Squares of differential operators for a quartic dispersion

(a) On the line, with p = −i d/dx, let H = p⁴ + 2px²p + (1/2)p² + 3x⁴ + 2x². Enclose E₀, the infimum of ⟨H⟩.
(b) As in (a), with H = p⁴ + 2px²p + (1/2)p² + 4x⁴ + 2x².
(c) As in (a), with H = p⁴ + 2px²p + (1/2)p² + 6x⁴ + 2x².

Bounds are rounded outwards (lower ones down, upper ones up). Gaps and percentages come from the rounded numbers as printed.

(a) H is real, so take ψ real. Products are reduced by parts: ∫fψψ′ = −½∫f′ψ², ∫fψ′ψ″ = −½∫f′ψ′² and ∫fψψ″ = ∫(½f″ψ² − fψ′²).

The squares
  ‖ψ″ − x²ψ + ψ‖² = ⟨p⁴ + 2px²p − 2p² + x⁴ − 2x² − 1⟩
  2‖x²ψ − (1/4)ψ‖² = ⟨2x⁴ − x² + 1/8⟩
  (5/2)‖ψ′ + (7/5)xψ‖² = ⟨(5/2)p² + (49/10)x² − 7/2⟩
  (1/10)‖xψ‖² = ⟨(1/10)x²⟩
add up to ⟨H − 35/8⟩, so E₀ ≥ 35/8 = 4.375.

Mixing xψ′ into the squares does better:
  ‖ψ″ + (17/10)x²ψ + (23/10)xψ′ + (5/4)ψ‖² = ⟨p⁴ + (189/100)px²p − (24/5)p² + (289/100)x⁴ − (187/25)x² + 167/80⟩
  (11/100)‖x²ψ + (9/11)xψ′ − (5/22)ψ‖² = ⟨(81/1100)px²p + (11/100)x⁴ − (8/25)x² + 23/880⟩
  (2/55)‖xψ′ − (1/8)ψ‖² = ⟨(2/55)px²p + 9/1760⟩
  (53/10)‖ψ′ + (72/53)xψ‖² = ⟨(53/10)p² + (2592/265)x² − 36/5⟩
  (1/53)‖xψ‖² = ⟨(1/53)x²⟩
These add up to ⟨H − 813/160⟩, so E₀ ≥ 813/160 > 5.081.

The state e^(−2x²/3) has ⟨p⁴⟩ = 4/3, ⟨px²p⟩ = 3/4, ⟨p²⟩ = 2/3, ⟨x⁴⟩ = 27/64 and ⟨x²⟩ = 3/8, so E₀ ≤ 4/3 + 3/2 + 1/3 + 81/64 + 3/4 = 995/192 < 5.183.

So 5.081 ≤ E₀ ≤ 5.183, a gap of 2.5% of the height above the least value of H's Weyl symbol (4.15). Numerically (uncertified) E₀ ≈ 5.1542. On the same scale the lower bounds 4.375 and 5.081 miss it by 19% and 1.8%, and the upper by 0.69%.

(b) The squares
  ‖ψ″ − x²ψ + ψ‖² = ⟨p⁴ + 2px²p − 2p² + x⁴ − 2x² − 1⟩
  3‖x²ψ − (5/12)ψ‖² = ⟨3x⁴ − (5/2)x² + 25/48⟩
  (5/2)‖ψ′ + (8/5)xψ‖² = ⟨(5/2)p² + (32/5)x² − 4⟩
  (1/10)‖xψ‖² = ⟨(1/10)x²⟩
add up to ⟨H − 215/48⟩, so E₀ ≥ 215/48 > 4.479.

Mixing xψ′ into the squares does better:
  ‖ψ″ + 2x²ψ + (39/16)xψ′ + (5/4)ψ‖² = ⟨p⁴ + (497/256)px²p − (79/16)p² + 4x⁴ − (77/8)x² + 161/64⟩
  (15/256)‖xψ′ + (4/15)ψ‖² = ⟨(15/256)px²p − 11/960⟩
  (87/16)‖ψ′ + (127/87)xψ‖² = ⟨(87/16)p² + (16129/1392)x² − 127/16⟩
  (53/1392)‖xψ‖² = ⟨(53/1392)x²⟩
These add up to ⟨H − 163/30⟩, so E₀ ≥ 163/30 > 5.433.

The state e^(−3x²/4) has ⟨p⁴⟩ = 27/16, ⟨px²p⟩ = 3/4, ⟨p²⟩ = 3/4, ⟨x⁴⟩ = 1/3 and ⟨x²⟩ = 1/3, so E₀ ≤ 27/16 + 3/2 + 3/8 + 4/3 + 2/3 = 89/16 < 5.563.

So 5.433 ≤ E₀ ≤ 5.563, a gap of 2.9% of the height above the least value of H's Weyl symbol (4.52). Numerically (uncertified) E₀ ≈ 5.5150. On the same scale the lower bounds 4.479 and 5.433 miss it by 23% and 1.8%, and the upper by 1.1%.

(c) The squares
  ‖ψ″ − x²ψ + ψ‖² = ⟨p⁴ + 2px²p − 2p² + x⁴ − 2x² − 1⟩
  5‖x²ψ − (7/20)ψ‖² = ⟨5x⁴ − (7/2)x² + 49/80⟩
  (5/2)‖ψ′ + (17/10)xψ‖² = ⟨(5/2)p² + (289/40)x² − 17/4⟩
  (11/40)‖xψ‖² = ⟨(11/40)x²⟩
add up to ⟨H − 371/80⟩, so E₀ ≥ 371/80 > 4.63.

The state e^(−3x²/4) has ⟨p⁴⟩ = 27/16, ⟨px²p⟩ = 3/4, ⟨p²⟩ = 3/4, ⟨x⁴⟩ = 1/3 and ⟨x²⟩ = 1/3, so E₀ ≤ 27/16 + 3/2 + 3/8 + 2 + 2/3 = 299/48 < 6.23.

So 4.63 ≤ E₀ ≤ 6.23, a gap of 31% of the height above the least value of H's Weyl symbol (5.13). Numerically (uncertified) E₀ ≈ 6.130. On the same scale the lower bound misses it by 29%, and the upper by 1.9%.